Anticommuting sets for the transverse-field Ising model on an infinite strip of fused hexagons

Each site has a spin ½ with Pauli matrices X, Y, Z, and a string is a product of these. H is the sum of h over all shifts of the site numbers by multiples of 4. Enclose the ground-state energy per cell, e₀, for
  (a) h = −4Z₁Z₂ − 4Z₁Z₃ − 4Z₂Z₄ − 4Z₃Z₅ − 4Z₄Z₆ − 3X₁ − 3X₂ − 3X₃ − 3X₄
  (b) h = −2Z₁Z₂ − Z₁Z₃ − Z₂Z₄ − 2Z₃Z₅ − 2Z₄Z₆ − X₁ − X₂ − 5X₃ − 5X₄
  (c) h = −Z₁Z₂ − Z₁Z₃ − Z₂Z₄ − 4Z₃Z₅ − Z₄Z₆ − X₁ − 5X₂ − 3X₃ − 5X₄

Bounds are rounded outwards (lower ones down, upper ones up). Percentages come from the rounded numbers as printed.

(a) Giving each term its own lowest eigenvalue, e₀ ≥ −32. After averaging the state over shifts, a string and its shifts have the same mean. These terms anticommute:
  Z₁Z₂ with X₁, X₂
  Z₁Z₃ with X₁, X₃
  Z₂Z₄ with X₂, X₄
  Z₃Z₅ with X₃, X₅
  Z₄Z₆ with X₄, X₆
A sum Σ aP of mutually anticommuting strings squares to Σ a², so it is at least −√(Σ a²). Splitting the terms into such groups,
  −3X₁ − 4Z₁Z₂ ≥ −√(9 + 16) = −5
  −3X₂ − 4Z₂Z₄ ≥ −√(9 + 16) = −5
  −3X₃ − 4Z₁Z₃ ≥ −√(9 + 16) = −5
  −3X₄ − 4Z₄Z₆ ≥ −√(9 + 16) = −5
  −4Z₃Z₅ ≥ −4
and e₀ ≥ −24.

Putting a = ⟨P⟩ gives Σ⟨P⟩² ≤ 1 on any such set. These inequalities can be added with weights, even where the sets overlap. The weighted sets
  2 × {Z₁Z₂, X₁}
  2 × {Z₁Z₂, X₂}
  3 × {Z₁Z₃, X₁}
  1 × {Z₁Z₃, X₃}
  3 × {Z₂Z₄, X₂}
  1 × {Z₂Z₄, X₄}
  4 × {Z₃Z₅, X₃}
  4 × {Z₄Z₆, X₄}
add up to 4⟨Z₁Z₂⟩² + 4⟨Z₁Z₃⟩² + 4⟨Z₂Z₄⟩² + 4⟨Z₃Z₅⟩² + 4⟨Z₄Z₆⟩² + 5⟨X₁⟩² + 5⟨X₂⟩² + 5⟨X₃⟩² + 5⟨X₄⟩² ≤ 20. By Cauchy–Schwarz, with each squared coupling divided by its coefficient in that sum,
  ⟨h⟩² ≤ 20·(16/4 + 16/4 + 16/4 + 16/4 + 16/4 + 9/5 + 9/5 + 9/5 + 9/5) = 544,
so e₀ ≥ −4√34 ≥ −23.3239.

For an upper bound, take these blocks side by side (unnormalized, with Z = 1 on ↑), repeated every four sites:
  |↑↓⟩ + |↓↑⟩ + 7|↓↓⟩ on sites 1 and 2, with ⟨X₁⟩ = ⟨X₂⟩ = 14/51, ⟨Z₁⟩ = ⟨Z₂⟩ = −49/51, ⟨Z₁Z₂⟩ = 47/51
  |↑⟩ + 5|↓⟩ on site 3, with ⟨X₃⟩ = 5/13, ⟨Z₃⟩ = −12/13
  |↑⟩ + 5|↓⟩ on site 4, with ⟨X₄⟩ = 5/13, ⟨Z₄⟩ = −12/13
A term's mean is the product of its parts' means in the blocks. This gives ⟨h⟩ = −4·(47/51) − 4·(−49/51)·(−12/13) − 4·(−49/51)·(−12/13) − 4·(−12/13)·(−49/51) − 4·(−12/13)·(−49/51) − 3·(14/51) − 3·(14/51) − 3·(5/13) − 3·(5/13) ≤ −21.8310.

Hence −23.3239 ≤ e₀ ≤ −21.8310, a gap of 6.8% of the trial energy's depth below the spectrum's mean (at 0). A ring of 12 sites gives −21.890 (uncertified).

(b) Term by term, e₀ ≥ −20. Grouping the terms,
  −X₁ − 2Z₁Z₂ ≥ −√(1 + 4) = −√5
  −X₂ − Z₂Z₄ ≥ −√(1 + 1) = −√2
  −5X₃ − 2Z₃Z₅ ≥ −√(25 + 4) = −√29
  −5X₄ − 2Z₄Z₆ ≥ −√(25 + 4) = −√29
  −Z₁Z₃ ≥ −1
and e₀ ≥ −1 − √2 − √5 − 2√29 ≥ −15.4207.

The weighted sets
  2 × {Z₁Z₂, X₁}
  2 × {Z₁Z₂, X₂}
  3 × {Z₁Z₃, X₃}
  3 × {Z₂Z₄, X₄}
  6 × {Z₃Z₅, X₃}
  6 × {Z₄Z₆, X₄}
add up to 4⟨Z₁Z₂⟩² + 3⟨Z₁Z₃⟩² + 3⟨Z₂Z₄⟩² + 6⟨Z₃Z₅⟩² + 6⟨Z₄Z₆⟩² + 2⟨X₁⟩² + 2⟨X₂⟩² + 9⟨X₃⟩² + 9⟨X₄⟩² ≤ 22. By Cauchy–Schwarz,
  ⟨h⟩² ≤ 22·(4/4 + 1/3 + 1/3 + 4/6 + 4/6 + 1/2 + 1/2 + 25/9 + 25/9) = 1892/9,
so e₀ ≥ −14.4991.

For an upper bound, take these blocks side by side, repeated every four sites:
  7|↑↑⟩ + |↑↓⟩ + 4|↓↑⟩ + |↓↓⟩ on sites 3 and 5, with ⟨X₃⟩ = 58/67, ⟨Z₃⟩ = ⟨Z₃Z₅⟩ = 33/67, ⟨X₅⟩ = 22/67, ⟨Z₅⟩ = 63/67
  7|↑↑⟩ + |↑↓⟩ + 4|↓↑⟩ + |↓↓⟩ on sites 4 and 6, with ⟨X₄⟩ = 58/67, ⟨Z₄⟩ = ⟨Z₄Z₆⟩ = 33/67, ⟨X₆⟩ = 22/67, ⟨Z₆⟩ = 63/67
This gives ⟨h⟩ = −2·(63/67)·(63/67) − (63/67)·(33/67) − (63/67)·(33/67) − 2·(33/67) − 2·(33/67) − 22/67 − 22/67 − 5·(58/67) − 5·(58/67) ≤ −13.9781.

Hence −14.4991 ≤ e₀ ≤ −13.9781, a gap of 3.7% of the trial energy's depth below the spectrum's mean (at 0). A ring of 12 sites gives −14.019.

(c) Term by term, e₀ ≥ −22. Grouping the terms,
  −X₁ − Z₁Z₂ ≥ −√(1 + 1) = −√2
  −5X₂ − Z₂Z₄ ≥ −√(25 + 1) = −√26
  −3X₃ − 4Z₃Z₅ ≥ −√(9 + 16) = −5
  −5X₄ − Z₄Z₆ ≥ −√(25 + 1) = −√26
  −Z₁Z₃ ≥ −1
and e₀ ≥ −6 − √2 − 2√26 ≥ −17.6123.

The weighted sets
  2 × {Z₁Z₂, X₂}
  1 × {Z₁Z₃, X₁}
  1 × {Z₂Z₄, X₂}
  1 × {Z₂Z₄, X₄}
  3 × {Z₃Z₅, X₃}
  2 × {Z₄Z₆, X₄}
add up to 2⟨Z₁Z₂⟩² + ⟨Z₁Z₃⟩² + 2⟨Z₂Z₄⟩² + 3⟨Z₃Z₅⟩² + 2⟨Z₄Z₆⟩² + ⟨X₁⟩² + 3⟨X₂⟩² + 3⟨X₃⟩² + 3⟨X₄⟩² ≤ 10. By Cauchy–Schwarz,
  ⟨h⟩² ≤ 10·(1/2 + 1 + 1/2 + 16/3 + 1/2 + 1 + 25/3 + 9/3 + 25/3) = 285,
so e₀ ≥ −√285 ≥ −16.8820.

For an upper bound, take these blocks side by side, repeated every four sites:
  7|↑↑⟩ + 6|↑↓⟩ + 5|↓↑⟩ + 5|↓↓⟩ on sites 2 and 4, with ⟨X₂⟩ = 26/27, ⟨Z₂⟩ = 7/27, ⟨X₄⟩ = 134/135, ⟨Z₄⟩ = ⟨Z₂Z₄⟩ = 13/135
  7|↑↑⟩ + |↑↓⟩ + 2|↓↑⟩ + |↓↓⟩ on sites 3 and 5, with ⟨X₃⟩ = 6/11, ⟨Z₃⟩ = ⟨Z₃Z₅⟩ = 9/11, ⟨X₅⟩ = 18/55, ⟨Z₅⟩ = 51/55
This gives ⟨h⟩ = −(51/55)·(7/27) − (51/55)·(9/11) − 13/135 − 4·(9/11) − (13/135)·(7/27) − 18/55 − 5·(26/27) − 3·(6/11) − 5·(134/135) ≤ −16.1344.

Hence −16.8820 ≤ e₀ ≤ −16.1344, a gap of 4.6% of the trial energy's depth below the spectrum's mean (at 0). A ring of 12 sites gives −16.236.